Quantum free energy of a double well coupled linearly to an oscillator at T = 1

With ħ and Boltzmann's constant 1, H = (p_x² + p_y²)/2 + V on the whole plane, and V = −(1/2)x² + (−(1/4)x + y)² + x⁴. Bound F = −T ln Z, where Z = tr e^(−H/T).

Bounds are rounded outwards (lower ones down, upper ones up), and the gaps between them come from the printed numbers, unless stated otherwise.

Expanded, V = x⁴ − (7/16)x² − (1/2)xy + y².

Take a Gaussian state centred at 0 with covariances [4/11, 1/11; 1/11, 7/11] in position and [4/3, 0; 0, 7/6] in momentum. By Wick, ⟨x⁴⟩ = 48/121, ⟨x²⟩ = 4/11, ⟨xy⟩ = 1/11 and ⟨y²⟩ = 7/11, so ⟨H⟩ = 5/4 + 48/121 − 7/44 − 1/22 + 7/11 = 503/242. The covariances' product has eigenvalues (n + ½)² = (27 − √57)/44, (27 + √57)/44, and those Bose occupations give the entropy S = Σ[(n + 1)ln(n + 1) − n ln n] ≈ 1.2950. Any state has ⟨H⟩ − TS ≥ F (Gibbs–Bogoliubov), so F ≤ 0.7836.

Oscillator states |n,m⟩ of frequencies 2 and 3/2 have ⟨H⟩ = (3/8)n² + (37/32)n + (17/12)m + 247/192, whose lowest values are 1.286, 2.703, 2.818, 4.120, 4.234, 5.099. By Peierls's inequality their Boltzmann factors sum to at most Z, so all those with n, m ≤ 17 together give F ≤ 0.7941.

From below, V = (43/48)x² − (1/2)xy + y² − 4/9 + P with P = (x² − 2/3)² ≥ 0. Dropping P lowers every level, and leaves a harmonic well with floor −4/9, Hessian [43/24, −1/2; −1/2, 2] and ω² = (91 − √601)/48, (91 + √601)/48. The floor plus Σ T ln(2 sinh(ω/2T)), about −0.4444 + 0.2199 + 0.5374, gives F ≥ 0.3129.

Golden–Thompson, tr e^(A+B) ≤ tr e^A e^B, puts F above its classical value: Z ≤ (T/2π) ∫e^(−V/T). The first factor is 0.15915, and interval arithmetic puts the integral at most 3.877, so F ≥ 0.4828.

Jensen's inequality for paths about their centroid (Feynman–Hibbs) smears V with variance 1/(12T) = 1/12 into x⁴ + (1/16)x² − (1/2)xy + y² + 13/192. The same formula then bounds Z from below, with an integral of at least 3.0025, so F ≤ 0.7385.

Another split, picked for its gap in a larger basis, is V = (73/16)x² − (1/2)xy + y² − 25/4 + P with P = (x² − 5/2)². Now keep P, and let Π project on the harmonic well's states of few quanta. The levels of ΠHΠ bound F from above. Replacing P by the smaller PΠ(ΠPΠ)⁻¹ΠP (Bazley–Fox) bounds it from below, and changes only finitely many harmonic levels, so the rest sum exactly. Gaps are relative to the estimated mean energy above V's minimum, Δ ≈ 2.10.
quanta | states | F ≥ | F ≤ | gap/Δ | time
1 | 3 | −1.820 | 1.106 | 139% | <0.01 s
2 | 6 | −0.645 | 0.870 | 72% | <0.01 s
4 | 15 | 0.560 | 0.739 | 8.5% | <0.01 s
6 | 28 | 0.714 | 0.728 | 0.67% | <0.01 s
8 | 45 | 0.72480 | 0.72565 | 0.040% | 0.01 s
12 | 91 | 0.7254787 | 0.7254836 | 0.00023% | 0.03 s
16 | 153 | 0.7254815 | 0.7254816 | 4.8×10⁻⁶% | 0.07 s
With 28 states the first levels lie in [1.2324, 1.2325], [2.520, 2.522], [2.881, 2.884], [3.847, 3.850], [4.319, 4.322], [5.000, 5.007]. With the first split, 45 states would leave an unrounded gap of 0.30% of Δ. That split's harmonic bound beats the first row's lower bound.

These are the bounds on F over a range of temperatures, with each simple method's parameters chosen anew.
T | harmonic: F ≥ | classical: F ≥ | 153 states | Gaussian: F ≤ | Peierls: F ≤ | Hibbs: F ≤
2 | −1.842 | −1.343 | [−1.184, −1.183] | −1.056 | −1.073 | −1.179
1 | 0.312 | 0.482 | [0.725, 0.726] | 0.784 | 0.795 | 0.739
1/2 | 0.867 | 0.802 | [1.175, 1.176] | 1.206 | 1.216 | 1.224
1/4 | 0.963 | 0.668 | [1.230, 1.231] | 1.256 | 1.263 | 1.454